A Delsarte–Yudin test of an eigenspace embedding of the Johnson graph J(9, 3) as a ground state of exp(−2r²) on S²⁶

N = 84 classical particles lie on the unit sphere in ℝ²⁷, and r is the chord between two. The energy E sums exp(−2r²) over all 3486 pairs, and E₀ is its minimum. The candidate is the vertices of the Johnson graph J(9, 3), which is distance-regular with intersection array {18, 10, 4; 1, 4, 9}, projected on the eigenspace 2 of its adjacency matrix and normalized.

Bounds are rounded outwards (lower ones down, upper ones up). Unlike other decimals, differences from a bound (also as percentages) use its printed value.

A vertex has 18, 45, 20 others at graph distances 1, 2, 3. The eigenvalue equation for the inner products t_i at distance i reads 18t₁ = 2, 1 + 7t₁ + 10t₂ = 2t₁, 4t₁ + 10t₂ + 4t₃ = 2t₂, so they are 1/9, −7/45, 1/5. Their squares sum to 28/9 over all vertices, which confirms the dimension 84/(28/9) = 27.

With t = x·y = 1 − r²/2, a pair has f(t) = exp(4t − 4). The zonal polynomials of S²⁶ are P₁ = t, P₂ = (27t² − 1)/26, P₃ = (29t³ − 3t)/26, P₄ = (899t⁴ − 174t² + 3)/728, P₅ = (1023t⁵ − 310t³ + 15t)/728, … Decimals are calculated from unrounded values, and then rounded.
t | partners n | f | P₂ | P₃ | P₄ | P₅
−7/45 | 45 | 0.0098309 | −1/75 | 1253/91125 | −0.00093954 | −0.0017303
1/9 | 18 | 0.028566 | −1/39 | −107/9477 | 811/597051 | 3097/1791153
1/5 | 20 | 0.040762 | 1/325 | −23/1625 | −197/56875 | 331/284375
So E/N = ½ Σ n f = 0.88591. The candidate's structure factors S_k = 1 + Σ n P_k are S₁ = 0, S₂ = 0, S₃ = 29812/26325, S₄ = 0.91290, S₅ = 0.97654, so it's a 2-design. Any configuration's S_k are sums of squares, and for h = Σ c_k P_k,
2E/N = 84c₀ − h(1) + Σ n (f − h) + Σ_(k≥1) c_k S_k.
A bound needs h ≤ f and c₁, c₂, … ≥ 0.

Interpolating f at its own −7/45, −7/45, 1/9, 1/9, 1/5, 1/5 gives Newton coefficients 0.0098309, 0.039324, 0.11599, 0.18389, 0.21981, 0.19726, and h = 0.024501 + 0.096592 P₁ + 0.17804 P₂ + 0.22706 P₃ + 0.16025 P₄ + 0.14037 P₅. It proves E₀/N ≥ 0.6156, and misses the candidate by (c₃S₃ + c₄S₄ + c₅S₅)/2 ≈ 0.270.

In an ideal 3-design, the 83 partners would have Σt = −1, Σt² = 19/9, Σt³ = −1. Gauss quadrature puts them at the roots of 252t² + 117t − 5, that is at −0.5037, 0.0394, with weights 7.86, 75.14. Let h touch f nearby. The divided differences of f at −1/2, −1/2, 0, 0 are
order 0: 0.0024788, 0.0024788, 0.018316, 0.018316
order 1: 0.009915, 0.031674, 0.073263
order 2: 0.043518, 0.083178
order 3: 0.07932
Newton's products expand as
t + 1/2 = 1/2 + P₁
(t + 1/2)² = 31/108 + P₁ + (26/27) P₂
(t + 1/2)²t = 1/27 + (41/116) P₁ + (26/27) P₂ + (26/29) P₃
So h = 0.022865 + 0.081468 P₁ + 0.11829 P₂ + 0.071115 P₃. The slack f − h = (t + 1/2)²t² f⁽⁴⁾(ξ)/24 is nonnegative, like every derivative of f. Hence E₀/N ≥ (84c₀ − h(1))/2 ≈ (84 × 0.022865 − 0.29374)/2, and
0.8134 ≤ E₀/N ≤ 0.8860.

These bounds differ by 0.0726, which is 55% of the 0.133 saved over random positions. Of the slack, 7.4% comes from t = −7/45, 6.0% from t = 1/9, 31.0% from t = 1/5 and 55.6% from S₃. The candidate is not a ground state: numerical descent reaches a verified E/N ≤ 0.8262, which is below the candidate's E/N by 0.0597, or 82% of the gap. So 0.8134 ≤ E₀/N ≤ 0.8262.

Lower degrees give 0.72 (degree 1, contacts at −0.012) and 0.78 (degree 2, contacts at −1, 0.014).